Two-dimensional H in a harmonic wire, odd in z: a lower bound from the local energy, built term by term

An electron moves in the xz plane at distance r from a charge 1 fixed at the origin, and at distance ρ from the z axis. A harmonic trap centred on the origin has frequency 0 along z and 0.25 across. E is the lowest level that is odd in z. In atomic units
  H = −∇²/2 + V, with V = ρ²/32 − 1/r.
A large variational calculation gives E ≈ −0.166843 (computed), and the continuum for this symmetry starts at 0.125. The task is to prove a lower bound without a basis set.

The configurations are 0 ≤ ρ ≤ r. The lowest state is unique and has no nodes beyond those that its symmetry forces, so it is χ times a function of r and ρ², where χ = z. As ∇²χ = 0, ∇²(χf) = χΔf, where Δf = ∇²f + 2∇χ·∇f/χ. Then, off the axis,
  |∇r|² = 1, |∇ρ|² = 1, ∇r·∇ρ = ρ/r, Δr = 3/r, Δρ = 0.

The local energy of φ = χ exp(−S) is
  W = Hφ/φ = V + ΔS/2 − |∇S|²/2.
For any state ψ of this form, integration by parts gives ⟨ψ|H − W|ψ⟩ = ∫|∇ψ − ψ∇φ/φ|²/2 ≥ 0, so E ≥ inf W (Barta's inequality). Here S must be finite inside the region. It may have cusps, but no kink across a line, which would add a delta function to W. W is concave in the coefficients of S, so optimizing them is a convex problem with one constraint for each configuration, and only a few constraints are active. Adding a multiple of f to S changes W at the rate Δf/2 − ∇S·∇f. It can raise the best bound by at most its coefficient times the sum of these rates, weighted by the active constraints' Lagrange multipliers. Limits are for ε → 0⁺. Where W diverges, the constraint is that its leading coefficient is not negative, and the rates are those of that coefficient. The rates use the printed coefficients. Multipliers and optimized values are only computed. The multipliers add up to 1, apart from those where W diverges, and negligible ones are left out. “Proved” means that W ≥ the bound, with its denominators cleared, was verified rigorously for all configurations by Bernstein subdivision. Proved bounds are rounded down, and the gaps and their percentages come from the bounds and E as printed.

Start with S = αr, for which
  W = (3α − 2)/(2r) − α²/2 + ρ²/32.
With α = 0.67, E ≥ −0.225 is proved, which leaves a gap of 0.058 to the computed E.
At the optimum, the active constraints are:
  (1) r = 2, ρ = 0 (along the axis): W = −α²/2 + 3α/4 − 1/2, multiplier 0.89
  (2) r = 1/ε, ρ = 0 (far away, along the axis): W → −α²/2, multiplier 0.11
Constraint (1) lies on ρ = 0, where
  W = (3α − 2)/(2r) − α²/2.

Each new term comes from a scan of simple ones, with constants sized from the variational wave function. Every candidate in turn is added, with all the coefficients roughly optimized, and one is picked by how much of the gap it closes, with a penalty for a long Δf. The other candidates shown are sampled afterwards, favouring those that gain, but leaving out any that beat it or nearly tie. Pairs of the candidates shown are tried too, though some may be skipped. A pair is kept only if it looks clearly better than those tried that include the term picked and have no tiny coefficient. The search also tries dropping a term that it added earlier, or changing any constant in it. These tries are reported only when they are adopted.

Round 1. About 45 candidates are tried for a term βf, including these:
  f = ρ², Δf = 2.
  f = ln(3 + r²), Δf = 8/(3 + r²) − 4r²/(3 + r²)².
  f = ln(5 + ρ²), Δf = 2/(5 + ρ²) − 4ρ²/(5 + ρ²)².
  f = ρ⁴/(3 + r)², Δf = 12ρ²/(3 + r)² − 22ρ⁴/(r(3 + r)³) + 6ρ⁴/(3 + r)⁴.
  f = rρ²/(1 + r), Δf = 2r/(1 + r) + 7ρ²/(r(1 + r)) − 9ρ²/(1 + r)² + 2rρ²/(1 + r)³.
  f = r²ρ²/(3 + r²), Δf = 2r²/(3 + r²) + 16ρ²/(3 + r²) − 24r²ρ²/(3 + r²)² + 8r⁴ρ²/(3 + r²)³.
  f = ρ⁴/r², Δf = 12ρ²/r² − 16ρ⁴/r⁴.
With all the coefficients optimized again:
  f | rates at (1), (2) | weighted sum | best β | bound
  ρ² | 1, 1 | 1 | 0.036 | −0.196
  ln(3 + r²) | 0.025, 0 | 0.022 | no gain (meaning under about 1% of what is left to gain)
  ln(5 + ρ²) | 0.2, 0.2 | 0.2 | 0.18 | −0.199
  ρ⁴/(3 + r)² | 0, 0 | 0 | no gain
  rρ²/(1 + r) | 0.67, 1 | 0.71 | 0.068 | −0.175
  r²ρ²/(3 + r²) | 0.57, 1 | 0.62 | 0.069 | −0.181
  ρ⁴/r² | 0, 0 | 0 | no gain
Keep rρ²/(1 + r), so that S = αr + βrρ²/(1 + r).
With β = 0.068 and α = 0.687, E ≥ −0.1755 is proved, which leaves a gap of 0.0087.
At the optimum, the active constraints are:
  (1) r = 2, ρ = 0 (along the axis): W = −α²/2 + 3α/4 + 2β/3 − 1/2, multiplier 0.7
  (2) r = 2.03, ρ = 2.03 (perpendicular to the axis): multiplier 0.3
Constraint (2) lies on r = ρ, where
  W = (3α − 2)/(2ρ) + ρ²/32 + 9βρ/(2(1 + ρ)) − 9βρ²/(2(1 + ρ)²) + βρ³/(1 + ρ)³ − (α + 3βρ²/(1 + ρ) − βρ³/(1 + ρ)²)²/2.

Round 2. About 40 candidates are tried for a term γf, including these:
  f = ln(20 + r² − ρ²), Δf = 6/(20 + r² − ρ²) − 4r²/(20 + r² − ρ²)² + 4ρ²/(20 + r² − ρ²)².
  f = ρ⁴/(1 + r)⁴, Δf = 12ρ²/(1 + r)⁴ − 44ρ⁴/(r(1 + r)⁵) + 20ρ⁴/(1 + r)⁶.
  f = r/(1 + ρ²), Δf = 3/(r(1 + ρ²)) − 2r/(1 + ρ²)² − 4ρ²/(r(1 + ρ²)²) + 8rρ²/(1 + ρ²)³. It makes ε²W → −8γ²/625 at r = 1/ε + 2, ρ = 2, so γ = 0.
  f = ρ⁴/(1 + r)³, Δf = 12ρ²/(1 + r)³ − 33ρ⁴/(r(1 + r)⁴) + 12ρ⁴/(1 + r)⁵.
With all the coefficients optimized again:
  f | rates at (1), (2) | weighted sum | best γ | bound
  ln(20 + r² − ρ²) | −0.0034, 0.15 | 0.043 | 0.095 | −0.1724
  ρ⁴/(1 + r)⁴ | 0, −0.33 | −0.099 | −0.011 | −0.1744
  ρ⁴/(1 + r)³ | 0, −0.89 | −0.27 | −0.0037 | −0.1744
Keep ln(20 + r² − ρ²), so that S = αr + βrρ²/(1 + r) + γ ln(20 + r² − ρ²).
With γ = 0.1, β = 0.076 and α = 0.673, E ≥ −0.1727 is proved, which leaves a gap of 0.0059.
At the optimum, the active constraints are:
  (1) r = 3.8, ρ = 0 (along the axis): multiplier 0.58
  (2) r = 2.3, ρ = 2.3 (perpendicular to the axis): multiplier 0.24
  (3) r = 0.74, ρ = 0 (along the axis): multiplier 0.18

Round 3. About 40 candidates are tried for a term δf, including these:
  f = r²ρ²/(30 + r²), Δf = 2r²/(30 + r²) + 16ρ²/(30 + r²) − 24r²ρ²/(30 + r²)² + 8r⁴ρ²/(30 + r²)³.
  f = ln(30 + r²), Δf = 8/(30 + r²) − 4r²/(30 + r²)².
  f = rρ²/(10 + r), Δf = 2r/(10 + r) + 7ρ²/(r(10 + r)) − 9ρ²/(10 + r)² + 2rρ²/(10 + r)³.
  f = r²/(3 + r), Δf = 8/(3 + r) − 7r/(3 + r)² + 2r²/(3 + r)³.
With all the coefficients optimized again:
  f | rates at (1), (2), (3) | weighted sum | best δ | bound
  r²ρ²/(30 + r²) | 0.32, −0.12, 0.018 | 0.16 | 0.015 | −0.1711
  ln(30 + r²) | −0.043, −0.019, 0.097 | −0.012 | −0.17 | −0.1713
  rρ²/(10 + r) | 0.28, −0.46, 0.069 | 0.064 | 0.035 | −0.1713
  r²/(3 + r) | −0.21, −0.14, 0.65 | −0.038 | −0.047 | −0.1714
Keep r²ρ²/(30 + r²), so that S = αr + βrρ²/(1 + r) + γ ln(20 + r² − ρ²) + δr²ρ²/(30 + r²).
With δ = 0.015, γ = 0.12, β = 0.0744 and α = 0.673, E ≥ −0.1713 is proved, which leaves a gap of 0.0045.
At the optimum, the active constraints are:
  (1) r = 2.83, ρ = 0 (along the axis): multiplier 0.68
  (2) r = 0.82, ρ = 0 (along the axis): multiplier 0.17
  (3) r = 2.9, ρ = 2.9 (perpendicular to the axis): multiplier 0.15

Round 4. Try other constants in the term rρ²/(1 + r), written as rρ²/(k + r):
  k = 0.2: −0.1705
  k = 0.5: −0.1698
  k = 3: −0.1733
  k = 5: −0.1739
Keep k = 0.5, so that S = αr + βrρ²/(0.5 + r) + γ ln(20 + r² − ρ²) + δr²ρ²/(30 + r²).
With δ = 0.033, γ = 0.11, β = 0.0608 and α = 0.671, E ≥ −0.1699 is proved, which leaves a gap of 0.0031.
At the optimum, the active constraints are:
  (1) r = 2.6, ρ = 0 (along the axis): multiplier 0.76
  (2) r = 2.86, ρ = 2.86 (perpendicular to the axis): multiplier 0.16
  (3) r = 0.5, ρ = 0 (along the axis): multiplier 0.08

Round 5. About 35 candidates are tried for a term ηf, including these:
  f = ln(2 + r² − ρ²), Δf = 6/(2 + r² − ρ²) − 4r²/(2 + r² − ρ²)² + 4ρ²/(2 + r² − ρ²)².
  f = ρ⁴/(30 + r²), Δf = 12ρ²/(30 + r²) − 24ρ⁴/(30 + r²)² + 8r²ρ⁴/(30 + r²)³.
  f = ln(1 + r), Δf = 3/(r(1 + r)) − 1/(1 + r)².
Two more from the sample are left out, because their weighted sums of rates are unreliable.
With all the coefficients optimized again:
  f | rates at (1), (2), (3) | weighted sum | best η | bound
  ln(2 + r² − ρ²) | −0.24, 1.5, 0.93 | 0.13 | 0.0018 | −0.16967
  ρ⁴/(30 + r²) | 0, −1.5, 0 | −0.24 | −0.0060 | −0.16879
  ln(1 + r) | −0.071, −0.17, 1.3 | 0.023 | 0.040 | −0.16947
Keep ρ⁴/(30 + r²), so that S = αr + βrρ²/(0.5 + r) + γ ln(20 + r² − ρ²) + δr²ρ²/(30 + r²) + ηρ⁴/(30 + r²).
With η = −0.006, δ = 0.04, γ = 0.11, β = 0.0608 and α = 0.6711, E ≥ −0.16883 is proved, which leaves a gap of 0.0020.

In all, S = 0.6711r + 0.0608rρ²/(0.5 + r) + 0.11 ln(20 + r² − ρ²) + 0.04r²ρ²/(30 + r²) − 0.006ρ⁴/(30 + r²)
gives E ≥ −0.16883. The gap is 3.4% of the first one, and 0.68% of the binding energy. Optimized, all the terms give −0.16879, and leaving out one that was added earlier would give:
  without rρ²/(0.5 + r): −0.198
  without ln(20 + r² − ρ²): −0.1713
  without r²ρ²/(30 + r²): −0.1768